Bosons with frustrated hopping on the maple-leaf lattice at filling 1/2

Each site of the infinite maple-leaf lattice (the 3.3.3.3.6 tiling, whose bonds form disjoint hexagons, disjoint triangles and dimers) holds any number of bosons, n = b†b. A site has 2 hexagon bonds, 2 triangle bonds and 1 dimer bond.
H = Σ_hexagon K_ij + Σ_triangle K_ij + ½ Σ_dimer K_ij + Σ u_i, with K_ij = b_i†b_j + h.c. and u = 8n(n − 1).
Bound e, the lowest energy per site at mean density ⟨n⟩ = 1/2.

Bounds and percentage ranges are rounded outwards (lower ends down, upper ends up). Gaps and other percentages come from the printed numbers.

Anderson's bound writes H as a sum of overlapping cluster Hamiltonians h, each at least its lowest level. Single bonds need no chemical potential here. Each h conserves N = Σ n, so small N can be diagonalized (levels at or near the minimum are rounded down, to certified floors). For the tail of large N, h is bounded by a sum of one-site floors, since ±K_ij ≤ n_i + n_j.
A hexagon bond has h = K₁₂ + (2/9)(u₁ + u₂). On |0, 2⟩, |1, 1⟩, |2, 0⟩ it is [32/9, √2, 0; √2, 0, √2; 0, √2, 32/9]. For N = 0…2 the lowest levels are 0, −1.0001, −0.898. For whole n the floor is (16/9)n² − (25/9)n ≥ 3n − 40/9 on each end, so h ≥ 3N − 80/9, which is at least 0.1111 from N = 3 on.
A triangle bond has the same h as a hexagon bond.
A dimer bond has 1/2 times the h of a hexagon bond.
So e ≥ −1.0001 − 1.0001 + 1/2 × (−0.5001) ≥ −2.251.

For the star of bonds around a site, let h be 0.53u + 0.78n at the centre, plus the mean of 0.21u + 0.36n + K over its 2 hexagon neighbours, plus the mean of 0.21u + 0.36n + K over its 2 triangle neighbours, plus 0.05u + 0.09n + 0.25K for its dimer neighbour. For N = 0…8 the lowest levels are 0, −0.597, −0.826, −0.8778, −0.789, −0.527, 0.031, 0.904, 2.139. For whole n the floor is 4.24n² − 5.71n ≥ n − 2.47 on the centre, 0.84n² − 1.16n ≥ n − 1.32 on each of 2 tips, 0.84n² − 1.16n ≥ n − 1.32 on each of 2 tips and 0.4n² − 0.56n ≥ n − 1.52 on one tip, so h ≥ N − 9.27, which is at least −0.27 from N = 9 on. The stars add up to H with u replaced by u + 1.59n, so e ≥ −0.795 − 0.8778 ≥ −1.673.

Trial states bound e from above. The best Gutzwiller product of one-site states that was found has probabilities P(0), P(1), … ≈ 0.500, 0.493, 0.007, <0.001, … with |⟨b⟩| = 0.58 on 4 of 12 sites, and 0.541, 0.456, 0.003, <0.001, … with |⟨b⟩| = 0.55 on 4 of 12 sites, and 0.480, 0.509, 0.011, <0.001, … with |⟨b⟩| = 0.60 on 4 of 12 sites; its phases are optimized over a 12-site cell. From its unrounded amplitudes, on-site energy 0.112 and hopping −0.85 give e ≤ −0.738. Products of clusters of 2 sites, holding 1/6 of the hexagon bonds and 1/3 of the triangle bonds, give −0.768. Those of 3 sites, holding all the triangle bonds, give −0.786. Those of 4 sites, holding 1/3 of the hexagon bonds, 2/3 of the triangle bonds and 1/2 of the dimer bonds, give −0.797.

In the table, a cluster's bonds first have equal weights within a class, each with its share of its ends. Then each u, n and bond gets its own weight. The chemical potential is optimized for every entry. Sectors up to the listed N (lower for a row's smaller clusters) are certified one by one. A star's rim is the bonds among its tips. Gaps from the reweighted bounds to −0.797 are relative to T = 0.898, the size of the hopping energy in the cluster product.
clusters | sites | N ≤ | states in the largest sector | e ≥ (equal) | e ≥ (reweighted) | gap | seconds
bonds | 2, 2, 2 | 24 | 25 | −2.251 | −2.251 | 162% | 0.4
pairs of adjacent bonds of one class + dimer bonds | 3, 3, 2 | 5 | 21 | −1.880 | −1.862 | 119% | 0.2
triangles | 3, 3 | 7 | 36 | −1.310 | −1.252 | 51% | 0.7
two triangles on one bond | 4, 4 | 6 | 84 | −1.364 | −1.178 | 42% | 0.9
stars | 6 | 9 | 2002 | −1.674 | −1.673 | 98% | 7
stars with their rims | 6 | 9 | 2002 | −1.186 | −1.035 | 27% | 12

Once averaged over the lattice's symmetries, a state has the same ⟨n⟩, ⟨u⟩ and ⟨K⟩ throughout each class, and reweighting exploits that. The optimum of the equally weighted stars with their rims has these uncertified averages:
part | averages | its best share of the class's u or K
α: 1 site of degree 5 | ⟨n⟩ = 0.50, ⟨u⟩ = 0.05 | 0.46
β: 1 site of degree 2 | ⟨n⟩ = 0.56, ⟨u⟩ = 0.22 | 0.14
γ: 1 site of degree 3 | ⟨n⟩ = 0.31, ⟨u⟩ = 0.01 | 0.11
δ: 1 site of degree 3 | ⟨n⟩ = 0.51, ⟨u⟩ = 0.12 | 0.03
ε: 1 site of degree 3 | ⟨n⟩ = 0.56, ⟨u⟩ = 0.21 | 0.13
ζ: 1 site of degree 2 | ⟨n⟩ = 0.56, ⟨u⟩ = 0.16 | 0.13
1 hexagon bond α–β | ⟨K⟩ = −0.81 | 0.47
1 triangle bond α–γ | ⟨K⟩ = 0.41 | 0.39
1 dimer bond α–δ | ⟨K⟩ = 0.57 | 0.54
1 triangle bond α–ε | ⟨K⟩ = −0.65 | 0.29
1 hexagon bond α–ζ | ⟨K⟩ = −0.87 | 0.44
1 triangle bond β–δ | ⟨K⟩ = −0.85 | 0.11
1 triangle bond γ–ε | ⟨K⟩ = −0.73 | 0.21
1 dimer bond γ–ζ | ⟨K⟩ = −0.60 | 0.46
1 hexagon bond δ–ε | ⟨K⟩ = −0.87 | 0.09
After reweighting, ⟨u⟩ = 0.10 on sites, ⟨K⟩ = −0.81 on hexagon bonds, ⟨K⟩ = −0.37 on triangle bonds and ⟨K⟩ = 0.20 on dimer bonds. Leaving the weights of n, of u or of the bonds unoptimized gives −1.056, −1.049 or −1.165. With all weights free, also making equivalent sites agree on every P(n) up to n = 4 is inconclusive, as that search ended with a weaker bound. At the reweighted optimum (−1.035) the 6-site cluster has N = 3, and P(n) ≈ 0.506, 0.488, 0.006, <0.001, … on a site of degree 5, against 0.506, 0.488, 0.006, <0.001, … in the cluster product. Thus −1.035 ≤ e ≤ −0.797, and the Gutzwiller bound is too high by 6.5% to 34% of T.

With the hopping scaled by s, using reweighted stars with their rims:
s | e ≥ | Gutzwiller e ≤ | its largest |⟨b⟩|
1/4 | −0.250 | −0.163 | 0.53
1/2 | −0.509 | −0.341 | 0.55
3/4 | −0.756 | −0.532 | 0.58
5/4 | −1.322 (limited by the tail) | −0.957 | 0.62
3/2 | −1.620 (limited by the tail) | −1.189 | 0.65
2 | −2.244 (limited by the tail) | −1.686 | 0.68
As e is concave in s, the true hopping energy at s = 1 is at least (−2.244 + 0.797)/1 = −1.447 and at most (−0.797 + 0.25)/0.75 < −0.729.